Ground-state bootstrap of a soft mode with two components

On the whole of ℝ², with ħ = 1, H = ½(p_x² + p_y²) + V and
  V = 0.5(x² + y²) − 0.1(x² + y²)² + 0.5(x² + y²)³ + 0.5(x + y).
Bound the ground energy E₀ on both sides.

Bounds, including derived ones, are rounded outwards (lower ones down, upper ones up). Widths, growth factors and percentages come from the printed numbers, and keep two significant digits.

Expanded, V = 0.5x⁶ + 1.5x⁴y² + 1.5x²y⁴ + 0.5y⁶ − 0.1x⁴ − 0.2x²y² − 0.1y⁴ + 0.5x² + 0.5y² + 0.5x + 0.5y. The ground state is invariant under (x, y) → (y, x). The partial derivatives of V are
  V_x = 3x⁵ + 6x³y² + 3xy⁴ − 0.4x³ − 0.4xy² + x + 0.5
  V_y = 3x⁴y + 6x²y³ + 3y⁵ − 0.4x²y − 0.4y³ + y + 0.5
Stationarity, ⟨[H, O]⟩ = 0, gives
  O = xp_x: ⟨p_x²⟩ = 3⟨x⁶⟩ + 6⟨x⁴y²⟩ + 3⟨x²y⁴⟩ − 0.4⟨x⁴⟩ − 0.4⟨x²y²⟩ + ⟨x²⟩ + 0.5⟨x⟩
  O = p_x: 3⟨x⁵⟩ + 6⟨x³y²⟩ + 3⟨xy⁴⟩ − 0.4⟨x³⟩ − 0.4⟨xy²⟩ + ⟨x⟩ + 0.5 = 0
So E₀ = ⟨ε⟩, with ε = 2x⁶ + 6x⁴y² + 6x²y⁴ + 2y⁶ − 0.3x⁴ − 0.6x²y² − 0.3y⁴ + x² + y² + 0.75x + 0.75y.

Every state has ⟨O†O⟩ ≥ 0, and the ground state also has ⟨O†[H, O]⟩ ≥ 0, as O cannot lower its energy. For O = ∂_x + W, with a polynomial W, these are ⟨P⟩ ≥ 0 and ⟨N⟩ ≥ 0, where
  P = xV_x + W² − W_x, N = ½V_xx − 2WV_x + 0.5|∇W|², and likewise in the other variables.

From below:
  O = ∂_x + 0.27 + 1.5x − 0.01y − 0.06x² − 0.05xy − 0.01y² + 0.49x³ − 0.01x²y + 0.49xy² + 0.04y³: P₁ = 3.2401x⁶ − 0.0098x⁵y + 6.4803x⁴y² + 0.0294x³y³ + 3.2393x²y⁴ + 0.0392xy⁵ + 0.0016y⁶ − 0.0588x⁵ − 0.0478x⁴y − 0.0676x³y² − 0.0536x²y³ − 0.0138xy⁴ − 0.0008y⁵ + 1.0736x⁴ − 0.0338x³y + 1.0739x²y² + 0.1112xy³ − 0.0007y⁴ + 0.0846x³ − 0.1542x²y + 0.2356xy² + 0.0218y³ + 1.7476x² − 0.037xy − 0.4953y² + 1.43x + 0.0446y − 1.4271
  O = ∂_y + 0.27 − 0.01x + 1.5y − 0.01x² − 0.05xy − 0.06y² + 0.04x³ + 0.49x²y − 0.01xy² + 0.49y³: P₂ = 0.0016x⁶ + 0.0392x⁵y + 3.2393x⁴y² + 0.0294x³y³ + 6.4803x²y⁴ − 0.0098xy⁵ + 3.2401y⁶ − 0.0008x⁵ − 0.0138x⁴y − 0.0536x³y² − 0.0676x²y³ − 0.0478xy⁴ − 0.0588y⁵ − 0.0007x⁴ + 0.1112x³y + 1.0739x²y² − 0.0338xy³ + 1.0736y⁴ + 0.0218x³ + 0.2356x²y − 0.1542xy² + 0.0846y³ − 0.4953x² − 0.037xy + 1.7476y² + 0.0446x + 1.43y − 1.4271
  ε − 0.483P₁ − 0.483P₂ − 0.006V_x − 0.006V_y = 0.4342589x⁶ − 0.0142002x⁵y + 1.3054332x⁴y² − 0.0284004x³y³ + 1.3054332x²y⁴ − 0.0142002xy⁵ + 0.4342589y⁶ + 0.0107868x⁵ + 0.0117528x⁴y + 0.0225396x³y² + 0.0225396x²y³ + 0.0117528xy⁴ + 0.0107868y⁵ − 0.8182107x⁴ − 0.0373842x³y − 1.6373874x²y² − 0.0373842xy³ − 0.8182107y⁴ − 0.0489912x³ − 0.0369162x²y − 0.0369162xy² − 0.0489912y³ + 0.3951391x² + 0.035742xy + 0.3951391y² + 0.0317682x + 0.0317682y + 1.3725786
This is 1.37 plus a sum of squares, whose exact Gram matrix has size 9.
Hence E₀ ≥ 1.37.

From above:
  O = ∂_x + 2.8x − 0.1xy + 0.1y²: N₃ = 0.6x⁶y − 0.6x⁵y² + 1.2x⁴y³ − 1.2x³y⁴ + 0.6x²y⁵ − 0.6xy⁶ − 16.8x⁶ − 33.6x⁴y² − 16.8x²y⁴ − 0.08x⁴y + 0.08x³y² − 0.08x²y³ + 0.08xy⁴ + 9.74x⁴ + 11.24x²y² + 1.5y⁴ + 0.2x²y − 0.2xy² − 6.195x² + 0.08xy − 0.275y² − 2.8x − 0.28y + 4.42
  O = ∂_y + 2.8y + 0.1x² − 0.1xy: N₄ = −0.6x⁶y + 0.6x⁵y² − 1.2x⁴y³ + 1.2x³y⁴ − 0.6x²y⁵ + 0.6xy⁶ − 16.8x⁴y² − 33.6x²y⁴ − 16.8y⁶ + 0.08x⁴y − 0.08x³y² + 0.08x²y³ − 0.08xy⁴ + 1.5x⁴ + 11.24x²y² + 9.74y⁴ − 0.2x²y + 0.2xy² − 0.275x² + 0.08xy − 6.195y² − 0.28x − 2.8y + 4.42
  −ε − 0.2N₃ − 0.2N₄ + 0.05V_x + 0.05V_y = 1.36x⁶ + 4.08x⁴y² + 4.08x²y⁴ + 1.36y⁶ + 0.15x⁵ + 0.15x⁴y + 0.3x³y² + 0.3x²y³ + 0.15xy⁴ + 0.15y⁵ − 1.948x⁴ − 3.896x²y² − 1.948y⁴ − 0.02x³ − 0.02x²y − 0.02xy² − 0.02y³ + 0.294x² − 0.032xy + 0.294y² − 0.084x − 0.084y − 1.718
This is −2.11 plus a sum of squares, whose exact Gram matrix has size 9.
Hence E₀ ≤ 2.11.

Give weight 1 to x and y and weight 3 to each momentum. Both conditions, for all O up to a total weight, and stationarity, for products of two such O, form a semidefinite program in the moments. Its least and greatest ⟨H⟩ bound E₀, and its duals are checked exactly. The width between the bounds is relative to the zero-point energy, E₀ − min V ≈ 1.69.

constraints | free moments | lower | upper | width | seconds
⟨V⟩ with position moments only | 15 | −0.2343 | none | — | 0.02
weight 3, without ⟨O†[H, O]⟩ ≥ 0 | 14 | 1.382 | none | — | 0.03
weight 3 (12 operators) | 19 | 1.382 | 1.83 | 0.27 | 0.05
weight 4 (21 operators) | 34 | 1.429 | 1.465 | 0.021 | 0.1
weight 5 (33 operators) | 52 | 1.45222 | 1.45338 | 6.9×10⁻⁴ | 0.3
weight 6 (51 operators) | 70 | 1.452618 | 1.452650 | 1.9×10⁻⁵ | 1
weight 7 (75 operators) | 97 | 1.45263287 | 1.45263289 | 1.2×10⁻⁸ | 4

Trial states give E₀ ≤ 1.467 (Hartree product) and E₀ ≤ 1.45263288 (44 oscillator states a variable). The bootstrap's upper bound passes the first at weight 4.

With constraints left out at weight 5, each bound's distance from the opposite end of the best interval, [1.45263287, 1.45263288], grows by the factor in brackets:

restriction | lower | upper
momenta appear in no product | 1.4447 (×19) | 1.82 (×490)
no O above weight 3 mixes variables | 1.432 (×50) | 1.56 (×140)
⟨O†O⟩ only without momenta | 1.01 (×1100) | 1.510 (×77)
⟨O†[H, O]⟩ ≥ 0 only to weight 4, stationarity kept | 1.4514 (×3.0) | 1.4602 (×10)
⟨O†O⟩ only to weight 4 | 1.437 (×38) | 1.464 (×15)

The same constraints bound other means. The further columns are uncertified.

mean of | certified at weight 5 | a loose optimum at weight 3, without ⟨O†[H, O]⟩ ≥ 0 | Hartree product state
x | [−0.12618, −0.12546] | −0.13 | −0.12
x² | [0.26265, 0.26340] | 0.27 | 0.26
xy | [0.01309, 0.01342] | 0.013 | 0.015
x⁴ | [0.18485, 0.18549] | 0.21 | 0.18
p_x² | [1.04866, 1.04949] | 1.00 | 1.06

The covariance of x and y is in [−0.00284, −0.00232], so they are anticorrelated. O = x − y + 0.03x² − 0.03y² − 0.09x³ + 0.09x²y − 0.09xy² + 0.09y³ has zero mean, ⟨O[H, O]⟩ ≤ 0.8229 and ⟨O²⟩ ≥ 0.4149, so E₁ − E₀ ≤ 1.984 (diagonalization gives 1.980). A Gaussian with variances 0.23 and 0.23, centred at (−0.11, −0.11), gives E₀ ≤ 1.5116, above the best upper bound by 3.5% of the zero-point energy.